Can He₃H₂⁷⁺ as a piece of the diamond lattice hold together at any size?

Nuclei 1–5, of charges 2, 1, 2, 1, 2, are fixed at (0,0,0), (1,1,1), (2,2,0), (3,3,1) and (4,4,0), in units of a/√3. An electron in ℝ³, at distances r₁, …, r₅ from them, has H = −½Δ − 2/r₁ − 1/r₂ − 2/r₃ − 1/r₄ − 2/r₅ in atomic units. Does its ground energy E(a), plus the nuclear repulsion, ever fall below He⁺'s −2? If the charges are multiplied by t, below which t* does some size fall under the scaled atom's −2t²?

Bounds are rounded outwards (lower ones down, upper ones up), with coefficients of −1/a² rounded up and sizes after "up to" rounded down. The gap comes from the printed bounds.

The point group C₂v makes the sites within {1,5} and {2,4} equivalent. The repulsion is u/a with u = 8/1 + 9/1.63 + 4/2.52 + 4/3.27, which with exact distances is between 16.3 and 16.4. So He₃H₂⁷⁺ can be bound only where B = a(−2 − E) exceeds u.

Large a. For any vector field F, ‖∇ψ + Fψ‖² ≥ 0 shows that E is above the least value of W = potential + ½div F − ½F². Take F radial, of size Z(1 − r²/(0.5a)²), within 0.5a of each nucleus Z, and zero elsewhere. There the other charges Z′, at distances xa, attract by at most Φ/a + Gr/a², with Φ = Σ Z′/x and G = Σ Z′/(x(x − 0.5)). So W ≥ −Z²/2 − Φ/a − Gr/a² + (Z²r²/2 − 2Zr)/(0.5a)². Minimizing over r leaves −Z²/2 − Φ/a − (2 + 0.25G/Z)²/(0.5a²). Outside, W is harmonic, and it jumps up on leaving a sphere, so it is no lower. With exact distances and Φ and G rounded up, E is above the least of these:
site 1: Φ = 1/1 + 2/1.63 + 1/2.52 + 2/3.27 ≈ 3.24 and G = 1/(1×0.5) + 2/(1.63×1.13) + 1/(2.52×2.02) + 2/(3.27×2.77) ≈ 3.5, giving −2 − 3.24/a − 11.9/a²;
site 2: Φ = 4/1 + 1/1.63 + 2/2.52 ≈ 5.41 and G = 4/(1×0.5) + 1/(1.63×1.13) + 2/(2.52×2.02) ≈ 8.94, giving −0.5 − 5.41/a − 35.9/a²;
site 3: Φ = 2/1 + 4/1.63 ≈ 4.45 and G = 2/(1×0.5) + 4/(1.63×1.13) ≈ 6.17, giving −2 − 4.45/a − 15.4/a².

Small a. E rises with a (Lieb–Simon) from the united atom's −32, so B ≤ u up to a = 16.3/30 ≥ 0.54. Birman–Schwinger floors carry that on. They keep 2 shells of Sturmians a site, and overstate the attraction by giving all later shells the next one's strength, 1/3:
E(0.54) ≥ −10.7 covers a ≤ 16.3/8.7, so up to 1.8.
E(1.8) ≥ −8.01 covers a ≤ 16.3/6.01, so up to 2.7.
From 2.7 on, the large-a formula gives B ≤ 14.7 ≤ 16.3. So no size of this He₃H₂⁷⁺ is bound. With 1 shell the steps only get to 1.5. It takes 2 steps with 2 shells (50 ms) and 2 steps with 3 shells (40 ms).

Charges times t, at size a/t, have t² times the energy and t³ times the repulsion, so t* = sup B/u. (Below it the cluster beats one atom and bare nuclei, though it may still break up in other ways.) The floors below use 12 shells, or where starred Neumann bracketing with a sphere around each nucleus. Between rows E rises, and a²E lies above its chord, being a minimum of functions linear in a. That gives a ceiling on B throughout the stretch from the row before. The last column, from Gaussians, is uncertified.
a | E ≥ | B ≤ | B ≤, throughout | B ≈
0.25 | −15.60 | 3.40 | 3.90 | 3.40
0.5 | −10.39 | 4.20 | 4.20 | 4.19
0.75 | −7.966 | 4.48 | 4.48 | 4.47
1 | −6.564 | 4.57 | 4.58 | 4.56
1.25 | −5.662 | 4.58 | 4.60 | 4.56
1.5 | −5.045 | 4.57 | 4.60 | 4.54
2 | −4.284 | 4.57 | 4.64 | 4.49
2.5 | −3.851 | 4.63 | 4.66 | 4.47
3 | −3.581 | 4.75 | 4.76 | 4.46
4 | −3.282 | 5.13 | 5.16 | 4.45
5 | −3.144 | 5.72 | 5.72 | 4.45
6 | −3.082 | 6.50 | 6.50 | 4.45
7.5 | −2.839* | 6.30 | 6.57 | 4.45
Beyond 7.5, the large-a formula gives B ≤ 6.51. At a = 1 a Sturmian trial function has E ≤ −6.541, so B reaches 4.54. The ceiling 6.57 comes from 6 ≤ a ≤ 7.5, where B is really about 4.45, so most of the slack there is in the floors. So 4.54/16.4 ≤ t* ≤ 6.57/16.3, or t* is in [0.276, 0.404], a gap of 46% of the lower end.